Hydrogen in a hard sphere with an electric field and a magnetic field

In atomic units and without spin, H = ½(p + A)² − 1/r + z, with A = (−y, x, 0), in the continuum ball r < 3, with ψ = 0 at its wall. Enclose E, the lowest level with L_z = −2. Levels are counted within that sector.

Bounds are rounded outwards (lower ones and floors down, upper ones up). Gaps come from the printed numbers.

Split off U = z + 0.5(x² + y²), which is at least −3 in the ball. The rest, including L_z, separates, and local energies bound its first levels:
level | orbital | at least | with U = −3
1 | 3d | −0.708 | −3.708
2 | 4f | 0.203 | −2.797
3 | 5g | 1.237 | −1.763
4 | 4d | 1.909 | −1.091
5 | 6h | 2.398 | −0.602
6 | 5f | 3.405 | 0.405
7 | 7i | 3.689 | 0.689
8 | 6g | 5.028 | 2.028

Try f = r²(3 − r)Y(2, −2), where Y(ℓ, m) are normalized spherical harmonics with Condon–Shortley signs.
  zY(2, −2) = r[(√7/7)Y(3, −2)], and ⟨r⟩ = 21/10.
  (x² + y²)Y(2, −2) = r²[(6/7)Y(2, −2) − (2√3/21)Y(4, −2)], and ⟨r²⟩ = 252/55.
With ⟨½p²⟩ = 2 and ⟨1/r⟩ = 1/2, E ≤ 2 − 0.5 − 2 + 108/55 ≤ 1.464, and the variance is 4.389. Temple's bound E ≥ ⟨H⟩ − variance/(ρ − ⟨H⟩) needs a floor ρ under level 2 but above ⟨H⟩, and −2.797 is too low.

To raise it, replace U by sU − 3(1 − s), so that every level rises with s. A floor ρ for one level then stays valid at larger s. There, each negative root of (H − ρ)v = μ(H − ρ)²v in a basis gives a floor ρ + 1/μ for one of the levels below (Lehmann). With 105 polynomials, and each s chosen beforehand from their Ritz values:
s | floor used | new floors, from level 1 | seconds, given the matrices
0.25 | 2.028 for level 8 | −2.607, −1.714, −0.681, 0.006, 0.489, 1.448, 1.788 | 0.005
0.3 | 1.788 for level 7 | −2.401, −1.503, −0.467, 0.223, 0.705, 1.655 | 0.005
0.5 | 1.655 for level 6 | −1.623, −0.678, 0.377, 1.074, 1.563 | 0.005
0.6 | 1.563 for level 5 | −1.261, −0.277, 0.793, 1.491 | 0.006
0.75 | 1.491 for level 4 | −0.749, 0.309, 1.411 | 0.005
1 | 1.411 for level 3 | 0.034, 1.240 | 0.005
With ρ = 1.240 as the floor for level 2, the single function f still gives nothing. Four orthogonal functions, each normalized, do better:
function | row of H | row of H² | coefficient
r²(3 − r)Y(2, −2) | 1.46, 1.55, 0.81, −0.40 | 6.531, 15.049, 3.149, −1.682 | 10
r²(3 − r)(r − 21/10)Y(2, −2) | 1.55, 4.48, 0.29, −0.25 | 15.049, 49.164, 4.445, −3.208 | −3
r³(3 − r)Y(3, −2) | 0.81, 0.29, 2.33, 0.99 | 3.149, 4.445, 14.047, 5.474 | −2
r⁴(3 − r)Y(4, −2) | −0.40, −0.25, 0.99, 3.59 | −1.682, −3.208, 5.474, 28.700 | 1
That mixture has ⟨H⟩ ≈ 66.85/114 ≈ 0.59, ⟨H²⟩ ≈ 168.616/114 ≈ 1.479 and variance 1.13, so −1.2 ≤ E ≤ 0.6.

Lehmann's lower bound is Temple's for the best mixture. Here it and Ritz's upper bound use polynomials in r, x, y and z that vanish at the wall, and Δ ≈ 1.21 is the distance to level 2.
degree | functions | Lehmann from 1.240 | Ritz | gap/Δ | seconds, given the matrices
3 | 1 | no bound | 1.464 | – | 0.004
4 | 3 | −1.3 | 0.6 | 1.6 | 0.004
5 | 6 | −0.11 | 0.25 | 0.30 | 0.005
6 | 10 | −0.01 | 0.11 | 0.099 | 0.005
7 | 15 | 0.029 | 0.054 | 0.021 | 0.004
9 | 28 | 0.03428 | 0.03515 | 7.2e-4 | 0.005
11 | 45 | 0.034422 | 0.034489 | 5.5e-5 | 0.007
13 | 66 | 0.0344745 | 0.0344773 | 2.3e-6 | 0.008
16 | 105 | 0.0344771228 | 0.0344771245 | 1.4e-9 | 0.01
The first floor, −2.797, is below E itself.

The best function has ⟨z⟩ ≈ −1.13 (f has 0) and ⟨x² + y²⟩ ≈ 2.22 (f has 3.93), and its largest weights are 0.4727 on Y(2, −2), 0.3385 on Y(3, −2), 0.1412 on Y(4, −2), 0.0384 on Y(5, −2) and 0.0077 on Y(6, −2) (uncertified).

Scaling the applied fields:
factor | steps in s | level 2's floor before | after | lower | upper
0.1 | 1 | 1.703 | 2.015 | 1.10305 | 1.10306
0.3 | 1 | 0.703 | 1.660 | 0.78231 | 0.78232
0.7 | 4 | −1.297 | 1.353 | 0.31562 | 0.31563
1 | 6 | −2.797 | 1.240 | 0.03447 | 0.03448
1.3 | 8 | −4.297 | 0.465 | −0.24040 | −0.24039